Stability against breakup of a negative biexciton with hole mass 5 and electron mass 1 in a plane

Five point charges move in a continuous plane, with H = Σ pᵢ²/2mᵢ + Σᵢ<ⱼ qᵢqⱼ/rᵢⱼ and ħ = 1. Particles 1 to 5 have charges +1, +1, −1, −1, −1 and masses 5, 5, 1, 1, 1. E is the bottom of the spectrum, at zero total momentum. No exclusion principle is imposed, as if identical particles were bosons or all had different internal states. Labels such as 13 name groups of particles. Is there a bound state, and by how much?

All bounds are rounded outwards (lower ones down, upper ones up). Percentages come from the printed numbers and, except the first trial function's, are rounded down.

By the HVZ theorem the continuum starts at the lowest breakup into two fragments. A trial energy proves binding only against lower bounds on those. A fragment with no attraction counts as 0, and a pair with attraction −g/r and ν = 1/mᵢ + 1/mⱼ has −2g²/ν. Triples are bounded below by a verified local energy (Barta) or by their pairs, and quadruples by a splitting into triples. Upper bounds come from Gaussians or from their own breakups. Rounded outwards:
13, 14, 15, 23, 24, 25: g = 1, ν = 1.2, energy [−1.6667, −1.6666]
123, 124, 125: [−1.9795, −1.9627], at least 17% below its pair 13
134, 135, 145, 234, 235, 245: [−1.8700, −1.8573], at least 11% below its pair 13
1234, 1235, 1245: [−4.5625, −3.7741]
1345, 2345: [−2.5063, −1.8573]

The breakups, up to symmetry, are:
fragments | their charges | energy
1234 + 5 | 0, −1 | [−4.5625, −3.7741]
134 + 25 | −1, 0 | [−3.5367, −3.5239]
123 + 45 | +1, −2 | [−1.9795, −1.9627]
1345 + 2 | −2, +1 | [−2.5063, −1.8573]
345 + 12 | −3, +2 | 0
The lowest is 1234 + 5.

A first trial function is exp(−Σ aᵢⱼrᵢⱼ²), with a₁₃ = a₁₄ = a₁₅ = a₂₃ = a₂₄ = a₂₅ = 0.30 and the rest zero. Its kinetic energy is Σaν ≈ (6 × 0.30 × 1.2) ≈ 2.16. Each ⟨1/r⟩ is √(2π/Ω), where Ω is the pair's resistance in a network of conductances aᵢⱼ: Ω₁₂ = 2.222, Ω₁₃ = Ω₁₄ = Ω₁₅ = Ω₂₃ = Ω₂₄ = Ω₂₅ = 2.222, Ω₃₄ = Ω₃₅ = Ω₄₅ = 3.333. The potential energy is 1.682 − 6 × 1.682 + 3 × 1.373 ≈ −4.29. The total, about −2.13, is 53% short of −4.5625.

Sums of such Gaussians, symmetrized and with every aᵢⱼ locally optimized as a random search adds terms, under a growing cap on their widths, give in ball arithmetic the upper bounds U. Margins are relative, and rounded down.
Gaussians | U | margin below −4.5625 | below −3.7741 (no proof) | seconds
1 | −3.41 | −25.3% | −9.65% | 0.04
4 | −4.03 | −11.7% | 6.78% | 0.2
12 | −4.20 | −7.95% | 11.2% | 1
35 | −4.2348 | −7.19% | 12.2% | 2.9
100 | −4.2398 | −7.08% | 12.3% | 10
300 | −4.2403 | −7.07% | 12.3% | 56

The best U is 0.47 below the fragments' own upper bound, but two upper bounds prove nothing. Binding stays unproved until 1234 + 5 can be shown to lie above −4.2403. A separate splitting of H into triples gives E ≥ −6.751, so the binding energy is at most 2.98.

In the last trial state (⟨1/r⟩ is rounded so as to raise the energy, and ⟨r⟩ is uncertified):
pairs | qᵢqⱼ | ⟨1/r⟩ | ⟨r⟩ | ⟨r⟩ of the pair alone
12 | +1 | 1.6760 | 0.821 | –
13, 14, 15, 23, 24, 25 | −1 | 2.3290 | 0.893 | 0.600
34, 35, 45 | +1 | 1.2726 | 1.26 | –